Bounding an observable with 2-RDM conditions: 7 electrons in 6 orbitals of the radical C[As]C with its C1–As and As–C3 bonds stretched to 2.30 Å

The radical C₂H₆As (SMILES C[As]C, with its heavy atoms numbered from the left), with its C1–As and As–C3 bonds stretched from 1.98 to 2.30 Å. We keep 7 electrons in 6 atom-centred combinations of ROHF/def2-SVP orbitals of the doublet, and freeze the other 44. They are 1 = sp(C1→As), 2 = sp(As→C1), 3 = sp(As→C3), 4 = sp(C3→As), 5 = s(As), 6 = p(As).

H = Σ h_pq E_pq + ½ Σ (pq|rs)(E_pq E_rs − δ_qr E_ps), where E_pq = a_p†a_q + b_p†b_q, and a and b annihilate up and down electrons. Our bounds are for this finite model, defined by these rounded integrals, with h_pq = h_qp, (pq|rs) = (qp|rs) = (rs|pq) and all others zero. Repulsion integrals under 2 were replaced by their mean field. All energies are in millihartree.
h11 = −1935, h22 = −2318, h33 = −2318, h44 = −1935, h55 = −2589, h66 = −2195, h12 = −208, h13 = −17, h14 = 8, h15 = −53, h23 = −68, h24 = −17, h25 = −172, h34 = −208, h35 = −172, h45 = −53
(11|11) = 678, (11|22) = 319, (11|33) = 241, (11|44) = 181, (11|55) = 228, (11|66) = 238, (22|22) = 442, (22|33) = 375, (22|44) = 241, (22|55) = 389, (22|66) = 360, (33|33) = 442, (33|44) = 319, (33|55) = 389, (33|66) = 360, (44|44) = 678, (44|55) = 228, (44|66) = 238, (55|55) = 478, (55|66) = 391, (66|66) = 390
(12|12) = 11, (15|15) = 2, (23|23) = 33, (25|25) = 64, (26|26) = 28, (34|34) = 11, (35|35) = 64, (36|36) = 28, (45|45) = 2, (56|56) = 80
(11|12) = 7, (11|13) = −3, (11|15) = −18, (11|23) = 14, (11|25) = 53, (11|35) = −2, (22|12) = 18, (22|14) = −2, (22|15) = 3, (22|23) = 13, (22|25) = 45, (22|34) = 3, (22|35) = 10, (22|45) = 2, (33|12) = 3, (33|14) = −2, (33|15) = 2, (33|23) = 13, (33|25) = 10, (33|34) = 18, (33|35) = 45, (33|45) = 3, (44|23) = 14, (44|24) = −3, (44|25) = −2, (44|34) = 7, (44|35) = 53, (44|45) = −18, (55|12) = −4, (55|13) = 2, (55|14) = −2, (55|15) = 7, (55|23) = −14, (55|24) = 2, (55|25) = −15, (55|34) = −4, (55|35) = −15, (55|45) = 7, (66|12) = 3, (66|23) = 4, (66|25) = 15, (66|34) = 3, (66|35) = 15
(12|23) = 4, (12|25) = 14, (12|35) = −2, (13|25) = −2, (15|23) = −2, (15|25) = −7, (15|35) = 2, (23|25) = 11, (23|34) = 4, (23|35) = 11, (23|45) = −2, (24|35) = −2, (25|34) = −2, (25|35) = −13, (25|45) = 2, (26|36) = 4, (26|56) = 16, (34|35) = 14, (35|45) = −7, (36|56) = 16

We want two-sided bounds on A = s2, the probability that sp(As→C1) is singly occupied, in the lowest doublet. Which conditions matter for it? The variational 2-RDM (two-electron reduced density matrix) lower bound, or bootstrap, is a semidefinite program. Its unknowns are the one- and two-body moments (expectation values), and it minimizes ⟨H⟩ under conditions that the true state meets. The moments that it finds, the minimizer, need not be those of any state. They can be taken real, and averaged over spin rotations and the changes of orbitals' signs that leave H unchanged. For an open shell, averaging over rotations makes the program smaller but the bound weaker. We start with the sum rules ⟨N⟩ = 7, ⟨E_pq N⟩ = 7⟨E_pq⟩ and ⟨S²⟩ = ¾, and with ⟨O†O⟩ ≥ 0 for every O that removes two electrons (the P condition), adds two (Q) or moves one (G). To bound A, we minimize ⟨A⟩ or ⟨−A⟩ instead, with the ceiling ⟨H⟩ ≤ −10089.14, which is just above the energy of the trial state. At each step we try further conditions, going on to larger ones, up to a limit, if none gains much. We shortlist them by their results, and from that list keep the cheapest that narrows the range at least two thirds as much as the best. Tables also give the gain in the energy bound.

For orbital 1, say, α1 = a1†a1, β1 = b1†b1, α1′ = 1 − α1, n1 = E11, m1 = 2 − n1, q1 = n1 − 1, S1 is its spin, and s1 projects on single occupation. A configuration lists the number of electrons in each orbital. We compare with a trial state, here the lowest doublet eigenvector, at −10089.151. Its main configurations, with their weights rounded down, are 111121 42.1%, 201121 14.1%, 110221 14.1%, 112021 8.2%, 021121 8.2%, 200221 4.2%. Numbers are computed in floating point unless they are called proved. Proved bounds are rounded outwards. Unproved energies and gains can be off by 1 in their last digit, as we round them so that they add up. Working uses the printed numbers, an expectation value given without working uses the unrounded moments, and a 0 may be a small number rounded.

The trial state has ⟨A⟩ = 0.6497. Adding λA to H, made Hermitian, would change its energy by λ⟨A⟩ − ½χλ² to second order, with χ = 0.598 per hartree. So actual states with a small extra energy g can shift ⟨A⟩ by about √(2χg). P, Q and G bound the energy by −10094.576, which is g = 5.436 below the ceiling, and that suggests a range of ±0.0806. Diagonalizing H + λA for all λ shows that actual doublet states within that g shift it by −0.0826 and +0.0782 at most.

Step 1. The range is 0.5653 to 0.7282, a width of 0.1629. We always look at the end that is further from the trial state's value. Here that is the lower end, the minimizer of ⟨A⟩. We show a few of the moments, rounded, in units of 10⁻⁴. We mostly pick ones that differ a lot from the trial state's, or that A or a test below depends on.
moment | meaning | trial state | minimizer
q1 | excess electrons in sp(C1→As) | 893 | 1274
q2 | excess electrons in sp(As→C1) | −848 | −1236
s2 | sp(As→C1) singly occupied | 6497 | 5653
S1·S2 | spin correlation of sp(C1→As) and sp(As→C1) | −4809 | −4235
S2·S6 | spin correlation of sp(As→C1) and p(As) | 429 | 593
S3·S6 | spin correlation of sp(As→C3) and p(As) | 429 | 720
E21 | an electron from sp(C1→As) to sp(As→C1) | 9341 | 9600
Against the trial state, the minimizer changes the terms of H that move no electrons by +13.35. Among the others, it saves most on moving an electron from sp(C1→As) to sp(As→C1) (−10.18).

In the first two steps we search separately for broken equations ⟨[H, E_pq]⟩ = 0, and may reserve a numbered test for one of them, even if other kinds of test promise more. To find the other numbered tests, we scan thousands of simple inequalities at the minimizer, and pick a few that it breaks, favouring short ones with a large estimated gain. For contrast, we sometimes add one that it meets.

(1) An eigenstate's energy doesn't change to first order when sp(C1→As) is rotated into sp(As→C1), so ⟨[H, E21]⟩ = 0. We write out the commutator's largest terms, with the moments as plain numbers, and add the others last.
⟨[H, E21]⟩ = ⟨−144 E21 + 337 E21m1 + 101 E21n2 − 190.5 q1 + 190.5 q2 + 33 E31E23 + 28 E61E26 + …⟩ = −144(0.96) + 337(0.4063) + 101(0.405) − 190.5(0.1274) + 190.5(−0.1236) + 33(−0.4379) + 28(−0.4988) + 18.17 ≈ −18.47, which is impossible.

(2) W = 5 S1·S2 − 3 S2·S6 vanishes unless sp(As→C1) has an unpaired electron. If only orbital 1 has one too, W ≥ −15/4, and if only 6 has, W ≥ −¾. If both have, W is ½ in the quartet and −4 or 3 in the doublets. So W ≥ −4 s2.
⟨4 s2 + 5 S1·S2 − 3 S2·S6⟩ = 4(5653) + 5(−4235) − 3(593) = −342, which is impossible. The trial state gives 659.

Erdahl's T1 condition is ⟨O†O + OO†⟩ ≥ 0 for any sum O of products of three annihilators. The three-body terms cancel.
(3) This tests the spins and occupations of sp(As→C3), sp(C3→As) and p(As) with the T1 operators u = a3a4b6, v = b3a4a6 and w = a3b4a6, writing (u,v) for ⟨u†v + vu†⟩.
(u,u) = ⟨α3α4β6 + α3′α4′β6′⟩ = ⟨1 − α3 − α4 − β6 + α3α4 + α3β6 + α4β6⟩ = 10000 − 4574 − 5442 − 5046 + 45 + 2073 + 2956 = 12
(v,v) = ⟨β3α4α6 + β3′α4′α6′⟩ = ⟨1 − β3 − α4 − α6 + β3α4 + β3α6 + α4α6⟩ = 10000 − 4574 − 5442 − 5046 + 3270 + 2073 + 2528 = 2809
(w,w) = ⟨α3β4α6 + α3′β4′α6′⟩ = ⟨1 − α3 − β4 − α6 + α3β4 + α3α6 + β4α6⟩ = 10000 − 4574 − 5442 − 5046 + 3270 + 2553 + 2956 = 3717
(u,v) = ⟨−a3†b6†b3a6⟩ = 480
(u,w) = ⟨−a4†b6†b4a6⟩ = −428
(v,w) = ⟨−a3†b4†b3a4⟩ = −3225
For O = 5u − 3v − 2w, (O,O) = 25(12) + 9(2809) + 4(3717) − 30(480) − 20(−428) + 12(−3225) = −4091, which is impossible. The trial state gives 1214.

T2 is like T1, but for products of a creator followed by two annihilators. Braces limit O to some orbitals. Three sets in braces give the orbitals for each of O's three factors. Doublet or quartet limits O to that spin. We can ask that a few orbitals have a positive reduced density matrix, with only the electron numbers and spins that the other orbitals can complete. Its higher moments are new unknowns, shared with any other condition on those orbitals. A triangle inequality says that the probabilities of an occupation pattern on three spin orbitals and of its opposite have a nonnegative sum. The Brillouin conditions are ⟨[H, E_pq]⟩ = 0, which holds in any eigenstate.
A condition's cost is its number of Lagrange multipliers: one for an equation or inequality, and r(r + 1)/2 for each spin block with r rows, which makes 2034 for P, Q and G.
To search for good orbitals for a type of condition, we estimate the gains of many choices for the end that we look at, solve with up to three of the most promising, and list the best for that end. Other candidates may just take the orbitals of a numbered test. In all we solve with 14 conditions, and list 10.
condition | cost | energy gain | least ⟨A⟩ | greatest ⟨A⟩ | width
(3) alone | 1 | 0.166 | 0.5689 | 0.7281 | 0.1592
(1) alone | 1 | 0.000 | 0.5670 | 0.7267 | 0.1597
T1 on {3}{4}{6} | 4 | 0.166 | 0.5690 | 0.7280 | 0.1590
Brillouin conditions | 15 | 0.000 | 0.5702 | 0.7222 | 0.1520
density matrix of {1,2,6} | 104 | 0.575 | 0.5707 | 0.7236 | 0.1529
density matrix of {3,4,6} | 104 | 0.575 | 0.5714 | 0.7244 | 0.1530
(2) for every choice of orbitals | 120 | 0.168 | 0.5668 | 0.7263 | 0.1595
quartet T2 on {1,2,3,4} | 300 | 0.693 | 0.5712 | 0.7238 | 0.1526
all triangle inequalities | 440 | 0.000 | 0.5653 | 0.7282 | 0.1629
quartet T2 on {2,3,5}†{1,2,3,4}{2,3,4,5} | 465 | 0.794 | 0.5739 | 0.7231 | 0.1492
The Brillouin conditions close 0% of the energy gap, and 7% of the range. We keep the Brillouin conditions.

Step 2. We look at the lower end, the minimizer of ⟨A⟩.
moment | meaning | trial state | minimizer
s2 | sp(As→C1) singly occupied | 6497 | 5702
S1·S2 | spin correlation of sp(C1→As) and sp(As→C1) | −4809 | −4271
S3·S4 | spin correlation of sp(As→C3) and sp(C3→As) | −4809 | −4837
S3·S6 | spin correlation of sp(As→C3) and p(As) | 429 | 713
E21 | an electron from sp(C1→As) to sp(As→C1) | 9341 | 9659

(4) W = 5 S3·S4 − 3 S3·S6 vanishes unless sp(As→C3) has an unpaired electron. If only orbital 4 has one too, W ≥ −15/4, and if only 6 has, W ≥ −¾. If both have, W is ½ in the quartet and −4 or 3 in the doublets. So W ≥ −4 s3.
⟨4 s3 + 5 S3·S4 − 3 S3·S6⟩ = 4(6498) + 5(−4837) − 3(713) = −332, which is impossible. The trial state gives 659.

(5) This tests the spins and occupations of sp(As→C3), sp(C3→As) and p(As) with the T1 operators u = a3a4b6, v = b3a4a6 and w = a1a4b6.
(u,u) = ⟨α3α4β6 + α3′α4′β6′⟩ = ⟨1 − α3 − α4 − β6 + α3α4 + α3β6 + α4β6⟩ = 9
(v,v) = ⟨β3α4α6 + β3′α4′α6′⟩ = ⟨1 − β3 − α4 − α6 + β3α4 + β3α6 + α4α6⟩ = 2810
(w,w) = ⟨α1α4β6 + α1′α4′β6′⟩ = ⟨1 − α1 − α4 − β6 + α1α4 + α1β6 + α4β6⟩ = 2900
(u,v) = ⟨−a3†b6†b3a6⟩ = 475
(u,w) = ⟨−a3†a1 + a3†a1α4 + a3†a1β6⟩ = 221
(v,w) = ⟨−a6†b3†b6a1⟩ = −78
For O = 13u − 2v − w, (O,O) = 169(9) + 4(2810) + 2900 − 52(475) − 26(221) + 4(−78) = −15097, which is impossible. The trial state gives 4295.

T2′ extends T2 by letting each of its two squares add its own single annihilators, on any of the same orbitals, to O.
We solve with 24 conditions, and list 10. From a long list like this one we also drop some at random, but never the best of all for that end.
condition | cost | energy gain | least ⟨A⟩ | greatest ⟨A⟩ | width
(4) alone | 1 | 0.106 | 0.5710 | 0.7219 | 0.1509
(5) alone | 1 | 0.246 | 0.5752 | 0.7221 | 0.1469
quartet T2 on {1,2,6} | 45 | 0.240 | 0.5722 | 0.7205 | 0.1483
density matrix of {3,4,6} | 104 | 0.609 | 0.5769 | 0.7187 | 0.1418
(4) for every choice of orbitals | 120 | 0.170 | 0.5713 | 0.7202 | 0.1489
T1 on {3,4,5,6} | 220 | 0.705 | 0.5782 | 0.7186 | 0.1404
T2′ on {3,4,6} | 606 | 0.448 | 0.5759 | 0.7196 | 0.1437
T1 on {1,3,4,5,6} | 875 | 1.346 | 0.5827 | 0.7141 | 0.1314
T2′ on {1,3,4,5}†{6}{2,3,4,5} | 1126 | 1.076 | 0.5822 | 0.7166 | 0.1344
quartet T2 on {1,2,3,4,5} | 1275 | 1.728 | 0.5854 | 0.7113 | 0.1259
We keep T1 on {1,3,4,5,6}.

Step 3. We look at the lower end, the minimizer of ⟨A⟩.
moment | meaning | trial state | minimizer
s2 | sp(As→C1) singly occupied | 6497 | 5827
q1q2 | excess electrons in sp(C1→As) times excess electrons in sp(As→C1) | −3434 | −4061
S1·S2 | spin correlation of sp(C1→As) and sp(As→C1) | −4809 | −4363
S2·S6 | spin correlation of sp(As→C1) and p(As) | 429 | 507
E21 | an electron from sp(C1→As) to sp(As→C1) | 9341 | 9640

(6) This tests the amplitude for moving an electron from sp(As→C1) to sp(C3→As) with the T1 operators u = a1a2b6, v = a1b2a6 and w = a1a4b6.
(u,u) = ⟨α1α2β6 + α1′α2′β6′⟩ = ⟨1 − α1 − α2 − β6 + α1α2 + α1β6 + α2β6⟩ = 16
(v,v) = ⟨α1β2α6 + α1′β2′α6′⟩ = ⟨1 − α1 − β2 − α6 + α1β2 + α1α6 + β2α6⟩ = 2607
(w,w) = ⟨α1α4β6 + α1′α4′β6′⟩ = ⟨1 − α1 − α4 − β6 + α1α4 + α1β6 + α4β6⟩ = 2833
(u,v) = ⟨−a2†b6†b2a6⟩ = 338
(u,w) = ⟨−a4†a2 + a4†a2α1 + a4†a2β6⟩ = 181
(v,w) = ⟨−a4†b6†b2a6⟩ = −8
For O = 17u − 2v − w, (O,O) = 289(16) + 4(2607) + 2833 − 68(338) − 34(181) + 4(−8) = −11285, which is impossible. The trial state gives 4710.

(7) Let T = S1 + S2 + S5, the spin of sp(C1→As), sp(As→C1) and s(As), and X = s1 − s2 − s5. If just 1 is singly occupied, X = 1 and a spin is left over, so T² ≥ ¾. Otherwise X ≤ 0. So T² ≥ ¾X.
⟨T² − ¾X⟩ = ⟨(3/2) s2 + (3/2) s5 + 2 S1·S2 + 2 S1·S5 + 2 S2·S5⟩ = (3/2)(5827) + (3/2)(24) + 2(−4363) + 2(−1) + 2(2) = 52.5, so it holds. The trial state gives 163.

We solve with 12 conditions, and list 8.
condition | cost | energy gain | least ⟨A⟩ | greatest ⟨A⟩ | width
(6) alone | 1 | 0.624 | 0.5858 | 0.7094 | 0.1236
quartet T1 | 210 | 0.125 | 0.5831 | 0.7134 | 0.1303
T1 on {1,2,5,6} | 220 | 0.855 | 0.5895 | 0.7073 | 0.1178
density matrices of {1,2,3}, {1,2,5} and {1,2,6} | 312 | 1.303 | 0.5939 | 0.7027 | 0.1088
T2 on {1,2,6} | 423 | 0.687 | 0.5871 | 0.7087 | 0.1216
density matrices of {1,2,3,6} and {1,2,5,6} | 1692 | 1.714 | 0.5982 | 0.6977 | 0.0995
all of T1 | 2695 | 2.146 | 0.6021 | 0.6929 | 0.0908
quartet T2 on {1,2,3,4,5}†{1,3,4,5,6}{2,3,4,5,6} | 2850 | 1.423 | 0.5955 | 0.7024 | 0.1069
We keep the density matrices of {1,2,3,6} and {1,2,5,6}.

Step 4. We look at the lower end, the minimizer of ⟨A⟩.
moment | meaning | trial state | minimizer
s1 | sp(C1→As) singly occupied | 6524 | 6015
s2 | sp(As→C1) singly occupied | 6497 | 5982
S1·S2 | spin correlation of sp(C1→As) and sp(As→C1) | −4809 | −4439
E21 | an electron from sp(C1→As) to sp(As→C1) | 9341 | 9621
E25² | a pair from s(As) to sp(As→C1) | −305 | −402

We solve with 15 conditions, and list 7.
condition | cost | energy gain | least ⟨A⟩ | greatest ⟨A⟩ | width
quartet T1 | 210 | 0.029 | 0.5984 | 0.6973 | 0.0989
T2′ on {1,3,4} | 606 | 0.025 | 0.5988 | 0.6976 | 0.0988
density matrix of {2,3,4,5} | 846 | 1.219 | 0.6147 | 0.6847 | 0.0700
T1 on {1,2,3,4,5} | 875 | 0.737 | 0.6065 | 0.6891 | 0.0826
T2 on {3,4,5}†{1,2,5}{3,4,5} | 1626 | 0.218 | 0.6012 | 0.6958 | 0.0946
all of T1 | 2695 | 0.822 | 0.6075 | 0.6880 | 0.0805
T2′ on {1,2,3,4,5}†{3,4,5}{1,3,4,5} | 4120 | 0.924 | 0.6099 | 0.6875 | 0.0776
We keep the density matrix of {2,3,4,5}.

Step 5. We look at the lower end, the minimizer of ⟨A⟩.
moment | meaning | trial state | minimizer
s1 | sp(C1→As) singly occupied | 6524 | 6172
s2 | sp(As→C1) singly occupied | 6497 | 6147
S1·S2 | spin correlation of sp(C1→As) and sp(As→C1) | −4809 | −4560
E21 | an electron from sp(C1→As) to sp(As→C1) | 9341 | 9559
E35² | a pair from s(As) to sp(As→C3) | −305 | −355

We solve with 14 conditions, and list 9.
condition | cost | energy gain | least ⟨A⟩ | greatest ⟨A⟩ | width
density matrices of {1,2,4}, {1,3,4}, {1,3,5} and {2,4,6} | 416 | 0.078 | 0.6157 | 0.6834 | 0.0677
density matrix of {1,2,3,5} | 846 | 0.552 | 0.6246 | 0.6746 | 0.0500
T1 on {1,2,3,4,5} | 875 | 0.317 | 0.6197 | 0.6792 | 0.0595
T2 on {1,2,3,4}†{1,3,4}{1,2,3,4} | 2130 | 0.047 | 0.6154 | 0.6840 | 0.0686
T2 on {1,2,3,4} | 2380 | 0.058 | 0.6155 | 0.6838 | 0.0683
all of T1 | 2695 | 0.362 | 0.6205 | 0.6783 | 0.0578
quartet T2 | 4095 | 0.164 | 0.6170 | 0.6817 | 0.0647
T2′ on {1,2,3,4,5}†{1,2,4,5}{1,2,3,4,5} | 9790 | 0.528 | 0.6239 | 0.6750 | 0.0511
T2′ on {1,2,3,4,5} | 10455 | 0.566 | 0.6248 | 0.6742 | 0.0494
We keep the density matrix of {1,2,3,5}.

For comparison, we add whole conditions to P, Q and G in place of ours.
condition | cost | energy gap | width | width with the Brillouin conditions too
all of T1 | 2695 | 1.933 | 0.0971 | 0.0908
all of T2′ | 30201 | 0.061 | 0.0186 | 0.0172

For the member of the multiplet with Sz = S, which S₊ annihilates, instead of the average over rotations, P, Q and G alone would cost 5772 and leave an energy gap of 2.308.

For the conditions that we kept, the Lagrange multipliers write A and −A as constants plus terms with nonnegative expectation values (sum-of-squares certificates, too long to print). Rounding them and the trial state, checking in exact arithmetic and rounding the result outwards proves 0.6245 ≤ ⟨A⟩ ≤ 0.6747.